Handy–Bessis bounds for the asymmetric double well x⁶ + x⁵ − 5x² − 0.1x

A particle on the whole line has H = ½p² + V, with V = x⁶ + x⁵ − 5x² − 0.1x and ħ = m = 1. V has a local minimum of −7.52 at x ≈ −1.42; a local minimum of −3.11 at x ≈ 0.976; a local maximum of 5.00×10⁻⁴ at x ≈ −0.0100. Bound the lowest level, E₀.

Bounds, including derived ones, are rounded outwards (lower ones down, upper ones up). Widths come from the printed numbers.

The lowest state has no node, so μₜ = ∫xᵗψ dx are the moments of a positive measure. For a test function h, (H − E)h = R with
  R = −0.5h″ + (x⁶ + x⁵ − 5x² − 0.1x − E)h.
At E = E₀, ∫Rψ dx = 0. Taking h = xᵗ gives
  μₜ₊₆ + μₜ₊₅ − 5μₜ₊₂ − 0.1μₜ₊₁ − Eμₜ − 0.5t(t − 1)μₜ₋₂ = 0
With μ₀ = 1, in terms of E, μ₁, μ₂, μ₃, μ₄ and μ₅,
  μ₆ = E + 0.1μ₁ + 5μ₂ − μ₅
  μ₇ = −E − 0.1μ₁ + Eμ₁ − 4.9μ₂ + 5μ₃ + μ₅
  μ₈ = 1 + E + 0.1μ₁ − Eμ₁ + 4.9μ₂ + Eμ₂ − 4.9μ₃ + 5μ₄ − μ₅
  μ₉ = −1 − E + 2.9μ₁ + Eμ₁ − 4.9μ₂ − Eμ₂ + 4.9μ₃ + Eμ₃ − 4.9μ₄ + 6μ₅

Their Hankel matrix must be positive. For instance,
  μ₄μ₆ − μ₅² = Eμ₄ + 0.1μ₁μ₄ + 5μ₂μ₄ − μ₄μ₅ − μ₅² ≥ 0
Where that fails, some h has R > 0, which the integral above forbids at E₀. At E = −6.5,
  h = x⁴ + 5x³ + 7x² + 2.3x + 1.4
  h″ = 12x² + 30x + 14
  R = x¹⁰ + 6x⁹ + 12x⁸ + 9.3x⁷ − 1.3x⁶ − 23.7x⁵ − 29x⁴ + 20.3x³ + 32.27x² − 0.19x + 2.1
R is positive, with minimum 0.17 at x ≈ −1.42. As h > 0 too, the local energy E + R/h exceeds E, and E₀ > −6.5 (Barta).
At E = −2.4,
  h = x⁸ + 4x⁷ − 2x⁶ − 20x⁵ − 6x⁴ + 23x³ + 14x² + 19x + 7.4
  h″ = 56x⁶ + 168x⁵ − 60x⁴ − 400x³ − 72x² + 138x + 28
  R = x¹⁴ + 5x¹³ + 2x¹² − 22x¹¹ − 31x¹⁰ − 3.1x⁹ + 49x⁸ + 142.8x⁷ + 25.6x⁶ − 239x⁵ − 56.7x⁴ + 158.8x³ + 30.7x² − 24.14x + 3.76
R is positive, with minimum 0.37 at x ≈ −0.801. Here h changes sign at x ≈ −1.93 and −0.433. Kept only where h < 0, so that hR < 0, the test function is a trial state of energy below E, so E₀ < −2.4.
The table has the best bounds found as more moments are used, each with an exactly checked h. Diagonalization guides the search for E. The interval's width is relative to the first excitation energy, E₁ − E₀ ≈ 3.47.

moments up to | matrix size | E₀ | width | seconds
x⁶ | 4 | ≥ −7.6 | — | 0.02
x⁸ | 5 | ≥ −7.6 | — | 0.02
x¹⁰ | 6 | ≥ −5.9 | — | 0.03
x¹² | 7 | [−5.3, 0.5] | 1.7 | 0.05
x¹⁴ | 8 | [−5.2, −2.9] | 0.66 | 0.05
x¹⁶ | 9 | [−4.8, −3.6] | 0.35 | 0.06
x²⁰ | 11 | [−4.34, −4.05] | 0.084 | 0.08
x²⁴ | 13 | [−4.204, −4.143] | 0.018 | 0.1
x²⁸ | 15 | [−4.194, −4.1824] | 0.0033 | 0.2
x³² | 17 | [−4.1872, −4.1850] | 6.3×10⁻⁴ | 0.3
x⁴⁰ | 21 | [−4.186132, −4.186069] | 1.8×10⁻⁵ | 0.4

Any positive factor may multiply both the measure and the test function, which changes the recursion. With moments up to x²⁴, and factors scaled to the diagonalized state's size:

factor | E₀ | width
exp(−0.06x²) | [−4.204, −4.148] | 0.016
exp(−0.16x²) | [−4.207, −4.157] | 0.014
exp(−0.4x²) | [−4.213, −4.174] | 0.011
exp(−0.016x⁴) | [−4.200, −4.158] | 0.012
exp(−0.04x⁴) | [−4.197, −4.173] | 0.0069
exp(−0.1x⁴) | [−4.1900, −4.1850] | 0.0014

With the factor exp(−0.1x⁴),
  R = −0.5h″ + 0.4x³h′ + (0.92x⁶ + x⁵ − 4.4x² − 0.1x − E)h
  0.92μₜ₊₆ + μₜ₊₅ + 0.4(t − 11)μₜ₊₂ − 0.1μₜ₊₁ − Eμₜ − 0.5t(t − 1)μₜ₋₂ = 0
At E = −4.4,
  h = x⁸ + x⁷ − 7x⁶ − 6x⁵ + 10x⁴ + 9x³ + 14.4x² + 3.7x + 3.97
  h′ = 8x⁷ + 7x⁶ − 42x⁵ − 30x⁴ + 40x³ + 27x² + 28.8x + 3.7
  h″ = 56x⁶ + 42x⁵ − 210x⁴ − 120x³ + 120x² + 54x + 28.8
  R = 0.92x¹⁴ + 1.92x¹³ − 5.44x¹² − 12.52x¹¹ + 2x¹⁰ + 16.58x⁹ + 40.548x⁸ + 37.304x⁷ − 78.8476x⁶ − 73.23x⁵ + 96.26x⁴ + 83.36x³ − 14.478x² − 11.117x + 3.068
R is positive, with minimum 0.11 at x ≈ −1.35. Also h > 0, so E₀ > −4.4.

moments up to | E₀ with this factor | width | seconds
x⁶ | ≥ −7.0 | — | 0.02
x⁸ | [−6.0, 0.3] | 1.8 | 0.04
x¹⁰ | [−5.7, −0.6] | 1.5 | 0.05
x¹² | [−5.0, −2.8] | 0.63 | 0.05
x¹⁴ | [−4.36, −3.5] | 0.25 | 0.05
x¹⁶ | [−4.36, −4.07] | 0.084 | 0.07
x²⁰ | [−4.197, −4.156] | 0.012 | 0.1
x²⁴ | [−4.1900, −4.1850] | 0.0014 | 0.1
x²⁸ | [−4.18624, −4.18567] | 1.6×10⁻⁴ | 0.2
x³² | [−4.186123, −4.186061] | 1.8×10⁻⁵ | 0.2
x⁴⁰ | [−4.18608643, −4.18608581] | 1.8×10⁻⁷ | 0.5

E₀ is concave in the coefficient of x² in V, with slope ⟨x²⟩. The same method gives E₀ ≥ −4.3512334 at −5.1 and E₀ ≥ −4.0228887 at −4.9. The chords to E₀ ≤ −4.18608581 at −5 put ⟨x²⟩ in [1.631, 1.652], and diagonalization gives 1.642.

Let E* be the lowest level for V = x⁶ + 0.5x⁵ − 5x² − 0.1x. With test functions exp(−0.1x⁴) h,
  R = −0.5h″ + 0.4x³h′ + (0.92x⁶ + 0.5x⁵ − 4.4x² − 0.1x − E)h
  0.92μₜ₊₆ + 0.5μₜ₊₅ + 0.4(t − 11)μₜ₊₂ − 0.1μₜ₊₁ − Eμₜ − 0.5t(t − 1)μₜ₋₂ = 0
  μ₆ = (50E + 5μ₁ + 220μ₂ − 25μ₅)/46
  μ₇ = (−1250E − 125μ₁ + 2300Eμ₁ − 5270μ₂ + 9200μ₃ + 625μ₅)/2116
At E = −3.3,
  h = x⁶ − 10x⁴ + 30x² + 15x + 10.8
  h′ = 6x⁵ − 40x³ + 60x + 15
  h″ = 30x⁴ − 120x² + 60
  R = 0.92x¹² + 0.5x¹¹ − 9.2x¹⁰ − 5x⁹ + 25.6x⁸ + 28.7x⁷ + 48.736x⁶ + 6.4x⁵ − 156x⁴ − 63x³ + 109.98x² + 48.42x + 5.64
R is positive, with minimum 0.21 at x ≈ −1.28. Also h > 0, so E* > −3.3.
At E = 1,
  h = x⁴ + 20x² − 50
  h′ = 4x³ + 40x
  h″ = 12x² + 40
  R = 0.92x¹⁰ + 0.5x⁹ + 18.4x⁸ + 10x⁷ − 48.8x⁶ − 25.1x⁵ − 73x⁴ − 2x³ + 194x² + 5x + 30
R is positive, with minimum 30 at x ≈ −0.0129. Here h changes sign at x ≈ ±1.50, so E* < 1.
Moments up to x⁴⁰ put E* in [−2.45270753, −2.4527068], and E* − E₀ in [1.73337828, 1.73337963].